The lowest energy per electron in the pair-hopping model on the square lattice

Spin-½ electrons move on an infinite two-dimensional lattice. The bond vectors, in the lattice basis, are (1,0), (0,1). Each site has four bonds.

  H = Σ_bonds [−t T_ij − W P_ij] + Σ_sites U d_i,

with T_ij = Σ_σ (c†_iσ c_jσ + h.c.), n_i = n_i↑ + n_i↓, d_i = n_i↑ n_i↓ and P_ij = c†_i↑ c†_i↓ c_j↓ c_j↑ + h.c. Here t = 1, W = −2 and U = 4. What is the least x = x_c for which H + xN ≥ 0 at every electron number N? Then −x_c is the infimum of the energy per electron.

Bounds are rounded outwards (lower ones down, upper ones up), and Lanczos's values of Δ up; a tiny safety margin can shift even round values. Percentages come from the printed bounds.

A lower bound on x_c. A pair of energy Δ shows that x_c ≥ −Δ/2. The one-electron band is ε = −2 cos k₁ − 2 cos k₂. Apply c†_i↑ c†_i↓, summed over the cells R with phase exp(ik·R) at k = (0, 0), to the empty lattice. Lanczos's recursion from this state has the diagonal elements 12, 0, 0, 0, 0 and squared couplings 16, 20, 15.2, 1636/95. Two vectors give Δ = 6 − √(36 + 16) ≤ −1.2111, and further ones −4.9683, −6.2048 and −6.8456.
A larger basis has every configuration, up to translation, that H reaches in a few steps from a pair within one site. With 145 of them, the lowest Δ is about −7.673 at k = (0, 0), −6.556 at (0, π/2), −3.923 at (0, π), −6.651 at (π/3, π/3), −3.879 at (2π/3, 2π/3), −2.785 at (π, π/2) and −4.000 at (π, π). At k = (0, 0) the proved bounds are:
steps | configurations | x_c is at least
1 | 5 | 0.6055
2 | 13 | 2.4841
3 | 25 | 3.1466
4 | 41 | 3.4568
6 | 85 | 3.7267
9 | 181 | 3.8684
12 | 313 | 3.9232
One electron at k = (0, 0) has energy at most −4.0000, so x_c ≥ 4, which is better.

An upper bound. Spread the terms of one cell of H + xN over equivalent places in a cluster operator h. The whole is then a positive sum of symmetric copies of h, so if the empty state is lowest in each, it is an exact ground state. The table has the least x for which this was proved, with each type of term's total shared equally and with the shares optimized. Sites are named by position, so 10 is the site at (1,0).
row | sites | bonds | equal weights | optimized | excess over 4 | seconds
(a) | 00 01 | 1 | 4.001 | 4.001 | 0.025% | <0.1
(b) | 00 01 10 | 2 | 4.243 | 4.001 | 0.025% | <0.1
(c) | 00 01 10 11 | 4 | 4.001 | 4.001 | 0.025% | <0.1
(d) | 00 01 02 11 | 3 | 4.619 | 4.001 | 0.025% | <0.1
(e) | 00 01 02 10 11 | 5 | 4.272 | 4.001 | 0.025% | <0.1
(f) | 01 10 11 12 21 | 4 | 5.001 | 4.001 | 0.025% | <0.1
(g) | 00 01 02 10 11 12 | 7 | 4.139 | 4.001 | 0.025% | 0.2
(h) | 01 02 10 11 12 21 | 6 | 4.577 | 4.001 | 0.025% | 0.2
(i) | 00 01 02 10 11 12 21 | 8 | 4.418 | 4.001 | 0.025% | 0.6
(j) | 01 02 10 11 12 13 21 22 | 9 | 4.655 | 4.001 | 0.025% | 3

Row (a), with sites numbered from 1 as listed, has bonds 12. At x = 4.01, take
  h = −2 T_12 + 4 P_12 + 4(d_1 + d_2)/2 + 4.01(n_1 + n_2)/2.
With 1, 2, … electrons the lowest levels are all positive: about 0.005, 2.01, 6.02, 12.02. So x_c ≤ 4.01. The table's 4.001 has a separate certificate, not shown, with less rounded coefficients.

Once optimized, all rows tie. Result: 4 ≤ x_c ≤ 4.001. So no larger complex can lie more than 0.001 per electron below the best of the trial states. The upper bound comes from the separate certificate for row (a).